Driven two-photon Jaynes–Cummings model with a Kerr term: bounds on ⟨a†a⟩

A doublet (σz = ±1, σ₊ = σ₋† = |↑⟩⟨↓|) couples to an untruncated oscillator a. In units of a's quantum,
H = a†a + 2.5σz + 0.1a†²a² + 0.2(a²σ₊ + a†²σ₋) + 0.25(σ₊ + σ₋).
Enclose ⟨a†a⟩ in the lowest of the states that H connects to |0,↓⟩ (no quanta).

Bounds are rounded outwards (lower ones down, upper ones up), and pivots are rounded down. Widths come from the printed numbers.

a²σ₊ annihilates |0,↓⟩, and σ₊ and a†²σ₋ alternately generate |0,↓⟩, |0,↑⟩, |2,↓⟩, |2,↑⟩, |4,↓⟩, …. In this chain d(n) = ⟨n|H|n⟩ and β(n) = ⟨n−1|H|n⟩², counting sites from 0.
|2j,↓⟩: d(2j) = 2j − 2.5 + 0.1(2j)(2j−1) = 0.4j² + 1.8j − 2.5, β(2j) = 0.04(2j)(2j−1).
|2j,↑⟩: d(2j+1) = 2j + 2.5 + 0.1(2j)(2j−1) = 0.4j² + 1.8j + 2.5, β(2j+1) = 0.0625.
Thus d = −2.5, 2.5, −0.3, 4.7, 2.7, 7.7, 6.5, 11.5, … and β = 0, 0.0625, 0.08, 0.0625, 0.48, 0.0625, 1.2, 0.0625, ….

The lowest state is a trial state for H + εa†a, whose lowest level therefore obeys E(ε) ≤ E(0) + ε⟨a†a⟩. So E(0) is needed from above, and E(±ε) from below. The state ψ = (20, −1) has Σψ² = 401 and Σdψ² = −1000 + 2.5 = −997.5, and the links subtract 2(20√0.0625) ≥ 10, so ⟨H⟩ ≤ (−997.5 − 10)/401 ≤ −2.5124. Its own value of a†a, (0)/401 ≈ 0, is no bound.

For ε = 0.05, d(2j) = 0.4j² + 1.9j − 2.5 and d(2j+1) = 0.4j² + 1.9j + 2.5. For any weight q > 0, a link can lower the energy by at most qψ(n)² + (β/q)ψ(n−1)², by a completed square. So H ≥ diag R, with R(n) = d(n) − q(n) − β(n+1)/q(n+1) and q(0) = 0. The weights q(2j) = 2j and q(2j+1) = 2.5 give
R(2j) = 0.4j² + 1.9j − 2.5 − 2j − 0.025 = 0.4j² − 0.1j − 2.525,
R(2j+1) = 0.4j² + 1.9j + 2.5 − 2.5 − 0.04(2j+1) = 0.4j² + 1.82j − 0.04.
Beyond site 3, R(n) ≥ R(4) = −1.125 ≥ x = −2.5127, so there the pivots of H − x, eliminated inwards by p(n) = d(n) − x − β(n+1)/p(n+1), are at least q(n). From q(4) = 4, rounding down:
p(3): 7.3127 − 0.48/4 → 7.1927
p(2): 2.3127 − 0.0625/7.1927 → 2.304
p(1): 5.0127 − 0.08/2.304 → 4.9779
p(0): 0.0127 − 0.0625/4.9779 → 0.0001
All are positive, so E(0.05) ≥ −2.5127.

For ε = −0.05, d(2j) = 0.4j² + 1.7j − 2.5 and d(2j+1) = 0.4j² + 1.7j + 2.5. The same q gives R(2j) = 0.4j² − 0.3j − 2.525 and R(2j+1) = 0.4j² + 1.62j − 0.04. Beyond site 3, R(n) ≥ R(4) = −1.525 ≥ x = −2.5127, and from q(4) = 4:
p(3): 7.1127 − 0.48/4 → 6.9927
p(2): 2.1127 − 0.0625/6.9927 → 2.1037
p(1): 5.0127 − 0.08/2.1037 → 4.9746
p(0): 0.0127 − 0.0625/4.9746 → 0.0001
So E(−0.05) ≥ −2.5127.

Hence ⟨a†a⟩ ≥ (−2.5127 + 2.5124)/0.05 = −0.006 (which is trivial) and ⟨a†a⟩ ≤ (−2.5124 + 2.5127)/0.05 = 0.006. With more digits in the energies, and ⟨a†a⟩ ≈ 8.30e-5 as the scale:
last site kept | ε | lower | upper | width/⟨a†a⟩
1 | ±0.1 | −0.01 | 0.13 | 1687
1 | ±0.01 | −0.011 | 0.011 | 265
1 | ±0.001 | −0.11 | 0.11 | 2651
3 | ±0.1 | 0.000076 | 0.000092 | 0.19
3 | ±0.01 | 0.0000816 | 0.0000845 | 0.035
3 | ±0.001 | 0.000076 | 0.000090 | 0.17
5 | ±0.1 | 0.000076 | 0.000092 | 0.19
5 | ±0.01 | 0.0000822 | 0.0000839 | 0.020
5 | ±0.001 | 0.00008290 | 0.00008320 | 0.0036

The curvature −E″(0) ≈ 1.5e-4 adds about 1.5e-4|ε| to the width at small ε, while errors in the energies are divided by |ε|. From the row with last site 5 and ε = ±0.001, 0.00008290 ≤ ⟨a†a⟩ ≤ 0.00008320.